A sum of squares for the transverse-field Ising model on a graph of eight sites and twelve bonds

Each site has a spin ½ with Pauli matrices X, Y, Z, and a string is a product of these. Enclose the lowest eigenvalue E₀ of
  (a) H = −3Z₁Z₂ − 3Z₁Z₃ − 3Z₂Z₃ − 3Z₂Z₄ − 3Z₃Z₅ − 3Z₃Z₆ − 3Z₃Z₇ − 3Z₃Z₈ − 3Z₄Z₇ − 3Z₄Z₈ − 3Z₅Z₇ − 3Z₆Z₈ − 2X₁ − 2X₂ − 2X₃ − 2X₄ − 2X₅ − 2X₆ − 2X₇ − 2X₈
  (b) H = Z₁Z₂ + 2Z₁Z₃ + 2Z₂Z₃ + 3Z₂Z₄ + 2Z₃Z₅ + 2Z₃Z₆ + 2Z₃Z₇ + 2Z₃Z₈ + 3Z₄Z₇ + 3Z₄Z₈ + Z₅Z₇ + Z₆Z₈ − X₁ − 4X₂ − X₃ − 3X₄ − X₅ − X₆ − 4X₇ − 4X₈

Bounds are rounded outwards (lower ones down, upper ones up). Unless stated otherwise, percentages come from the rounded numbers as printed.

(a) Giving each term its own lowest eigenvalue, E₀ ≥ −52. The aim is to write the energy as a constant plus squares A†A, whose means cannot be negative. H is unchanged by the site permutations (1 5 6)(2 7 8) and (1 5)(2 7). Average the ground state over the group that these generate, and write ≃ between operators that then have equal means. Then H ≃ −9Z₁Z₂ − 9Z₁Z₃ − 9Z₂Z₃ − 9Z₂Z₄ − 6X₁ − 6X₂ − 2X₃ − 2X₄. In A†A, two strings with real coefficients leave a cross term only if they commute, and a relative factor i reverses that. Take
  A₁ = 2X₃ + iY₁Z₃ + iY₂Z₃ + 2iY₃Z₈
    A₁†A₁ = 10 + 4Y₁Y₃ + 4Y₂Y₃ − 8Z₃Z₈ + 2Y₁Y₂ ≃ 10 + 4Y₁Y₃ + 4Y₂Y₃ − 8Z₂Z₃ + 2Y₁Y₂
  A₂ = 4 − 4Z₄Z₈ + iY₄Z₈
    A₂†A₂ = 33 − 32Z₄Z₈ − 8X₄ ≃ 33 − 32Z₂Z₄ − 8X₄
  A₃ = 8 − 4Z₃Z₆ − 4Z₃Z₈ − X₃ + 2iZ₃Y₆ + 2iZ₃Y₈
    A₃†A₃ = 105 − 64Z₃Z₆ − 64Z₃Z₈ − 16X₃ + 32Z₆Z₈ − 16X₆ − 16X₈ − 4Y₃Y₆ − 4Y₃Y₈ + 8Y₆Y₈ ≃ 105 − 64Z₁Z₃ − 64Z₂Z₃ − 16X₃ + 32Z₁Z₂ − 16X₁ − 16X₂ − 4Y₁Y₃ − 4Y₂Y₃ + 8Y₁Y₂
  A₄ = 3Z₁ − 3Z₂ − iY₁ + iY₂
    A₄†A₄ = 20 − 18Z₁Z₂ − 6X₁ − 6X₂ − 2Y₁Y₂
Let W = 3A₁†A₁ + 6A₂†A₂ + 3A₃†A₃ + 16A₄†A₄, and compare it with the energy term by term:
operator | coefficient in W | in 24H
Z₁Z₂ | 3·32 + 16·(−18) = −192 | −216
Z₁Z₃ | 3·(−64) = −192 | −216
Z₂Z₃ | 3·(−8) + 3·(−64) = −216 | −216
Z₂Z₄ | 6·(−32) = −192 | −216
X₁ | 3·(−16) + 16·(−6) = −144 | −144
X₂ | 3·(−16) + 16·(−6) = −144 | −144
X₃ | 3·(−16) = −48 | −48
X₄ | 6·(−8) = −48 | −48
Y₁Y₃ | 3·4 + 3·(−4) = 0 | 0
Y₂Y₃ | 3·4 + 3·(−4) = 0 | 0
Y₁Y₂ | 3·2 + 3·8 + 16·(−2) = −2 | 0
1 | 3·10 + 6·33 + 3·105 + 16·20 = 863 | 0
So 24H ≃ W − 863 − 24Z₁Z₂ − 24Z₁Z₃ − 24Z₂Z₄ + 2Y₁Y₂. As ⟨W⟩ ≥ 0 and no string's mean exceeds 1 in size, E₀ ≥ (−863 − 24 − 24 − 24 − 2)/24 = −937/24 ≥ −39.0417.

For an upper bound, take these blocks side by side (unnormalized, with Z = 1 on ↑):
  7|↑↑↑⟩ + |↑↑↓⟩ + |↑↓↑⟩ + |↓↑↑⟩ on sites 1, 2 and 4, with ⟨X₁⟩ = ⟨X₂⟩ = ⟨X₄⟩ = 7/26, ⟨Z₁⟩ = ⟨Z₂⟩ = ⟨Z₄⟩ = 25/26, ⟨Z₁Z₂⟩ = ⟨Z₂Z₄⟩ = 12/13
  6|↑↑↑⟩ + |↑↑↓⟩ + |↑↓↑⟩ on sites 3, 5 and 6, with ⟨X₃⟩ = 0, ⟨Z₃⟩ = 1, ⟨X₅⟩ = ⟨X₆⟩ = 6/19, ⟨Z₅⟩ = ⟨Z₆⟩ = ⟨Z₃Z₅⟩ = ⟨Z₃Z₆⟩ = 18/19
  7|↑⟩ + |↓⟩ on site 7, with ⟨X₇⟩ = 7/25, ⟨Z₇⟩ = 24/25
  7|↑⟩ + |↓⟩ on site 8, with ⟨X₈⟩ = 7/25, ⟨Z₈⟩ = 24/25
A term's mean is the product of its parts' means in the blocks. This gives ⟨H⟩ = −3·(12/13) − 3·(25/26) − 3·(25/26) − 3·(12/13) − 3·(18/19) − 3·(18/19) − 3·(24/25) − 3·(24/25) − 3·(25/26)·(24/25) − 3·(25/26)·(24/25) − 3·(18/19)·(24/25) − 3·(18/19)·(24/25) − 2·(7/26) − 2·(7/26) − 2·(7/26) − 2·(6/19) − 2·(6/19) − 2·(7/25) − 2·(7/25) ≤ −37.7457.

Hence −39.0417 ≤ E₀ ≤ −37.7457, a gap of 3.4% of the trial energy's depth below the spectrum's mean (at 0). Numerically (uncertified) E₀ ≈ −37.9966, so the lower bound has 81% of the slack. Of the unrounded lower bound's slack in the ground state, in shares rounded to add up, the squares in turn hold 26%, 20%, 20%, 8%, and the leftover terms 26%.

(b) Term by term, E₀ ≥ −43. Average as before. Then H ≃ 3Z₁Z₂ + 6Z₁Z₃ + 6Z₂Z₃ + 9Z₂Z₄ − 3X₁ − 12X₂ − X₃ − 3X₄. Take
  A₁ = 4X₃ − 3X₆ − 2iY₃Z₅ + 2Z₃Z₄
    A₁†A₁ = 33 − 24X₃X₆ + 16Z₃Z₅ − 12Z₃Z₄X₆ − 8X₃Z₄Z₅ ≃ 33 − 24X₁X₃ + 16Z₁Z₃ − 12X₁Z₃Z₄ − 8Z₁X₃Z₄
  A₂ = 10 + 9Z₁Z₃ − 6X₁ − 2X₃ − 2Z₁Z₄ − Z₃Z₄
    A₂² = 226 + 184Z₁Z₃ − 120X₁ − 40X₃ − 58Z₁Z₄ − 56Z₃Z₄ + 24X₁X₃ + 12X₁Z₃Z₄ + 8Z₁X₃Z₄
  A₃ = 6 + Z₁Z₂ + 2Z₂Z₃ + 3Z₂Z₄ − 4X₂
    A₃² = 66 + 12Z₁Z₂ + 24Z₂Z₃ + 36Z₂Z₄ − 48X₂ + 4Z₁Z₃ + 6Z₁Z₄ + 12Z₃Z₄
  A₄ = 2 − 2X₄ − Z₃Z₄
    A₄² = 9 − 8X₄ − 4Z₃Z₄
Let W = A₁†A₁ + A₂² + 10A₃² + 15A₄²:
operator | in W | in 40H
Z₁Z₂ | 10·12 = 120 | 120
Z₁Z₃ | 16 + 184 + 10·4 = 240 | 240
Z₂Z₃ | 10·24 = 240 | 240
Z₂Z₄ | 10·36 = 360 | 360
X₁ | −120 | −120
X₂ | 10·(−48) = −480 | −480
X₃ | −40 | −40
X₄ | 15·(−8) = −120 | −120
X₁X₃ | −24 + 24 = 0 | 0
X₁Z₃Z₄ | −12 + 12 = 0 | 0
Z₁X₃Z₄ | −8 + 8 = 0 | 0
Z₁Z₄ | −58 + 10·6 = 2 | 0
Z₃Z₄ | −56 + 10·12 + 15·(−4) = 4 | 0
1 | 33 + 226 + 10·66 + 15·9 = 1054 | 0
So 40H ≃ W − 1054 − 2Z₁Z₄ − 4Z₃Z₄. Thus E₀ ≥ (−1054 − 2 − 4)/40 = −53/2 = −26.5.

For an upper bound, take these blocks side by side:
  7|↑↑⟩ + 3|↑↓⟩ + 3|↓↑⟩ + |↓↓⟩ on sites 1 and 2, with ⟨X₁⟩ = ⟨Z₁⟩ = ⟨X₂⟩ = ⟨Z₂⟩ = 12/17, ⟨Z₁Z₂⟩ = 8/17
  3|↓↑⟩ + |↓↓⟩ on sites 3 and 6, with ⟨X₃⟩ = 0, ⟨Z₃⟩ = −1, ⟨X₆⟩ = 3/5, ⟨Z₆⟩ = 4/5, ⟨Z₃Z₆⟩ = −4/5
  |↑↑⟩ + |↑↓⟩ + 5|↓↑⟩ + 2|↓↓⟩ on sites 4 and 8, with ⟨X₄⟩ = 14/31, ⟨Z₄⟩ = −27/31, ⟨X₈⟩ = 22/31, ⟨Z₈⟩ = 21/31, ⟨Z₄Z₈⟩ = −21/31
  7|↑↑⟩ + 3|↑↓⟩ + 3|↓↑⟩ + |↓↓⟩ on sites 5 and 7, with ⟨X₅⟩ = ⟨Z₅⟩ = ⟨X₇⟩ = ⟨Z₇⟩ = 12/17, ⟨Z₅Z₇⟩ = 8/17
This gives ⟨H⟩ = 8/17 + 2·(12/17)·(−1) + 2·(12/17)·(−1) + 3·(12/17)·(−27/31) + 2·(−1)·(12/17) + 2·(−4/5) + 2·(−1)·(12/17) + 2·(−1)·(21/31) + 3·(−27/31)·(12/17) + 3·(−21/31) + 8/17 + (4/5)·(21/31) − 12/17 − 4·(12/17) − 3·(14/31) − 12/17 − 3/5 − 4·(12/17) − 4·(22/31) ≤ −24.6922.

Hence −26.5 ≤ E₀ ≤ −24.6922, a gap of 7.3% of the trial energy's depth below the spectrum's mean (at 0). Numerically E₀ ≈ −25.1321, so the lower bound has 76% of the slack. The squares hold 17%, 6%, 28%, 41%, and the leftover terms 8%.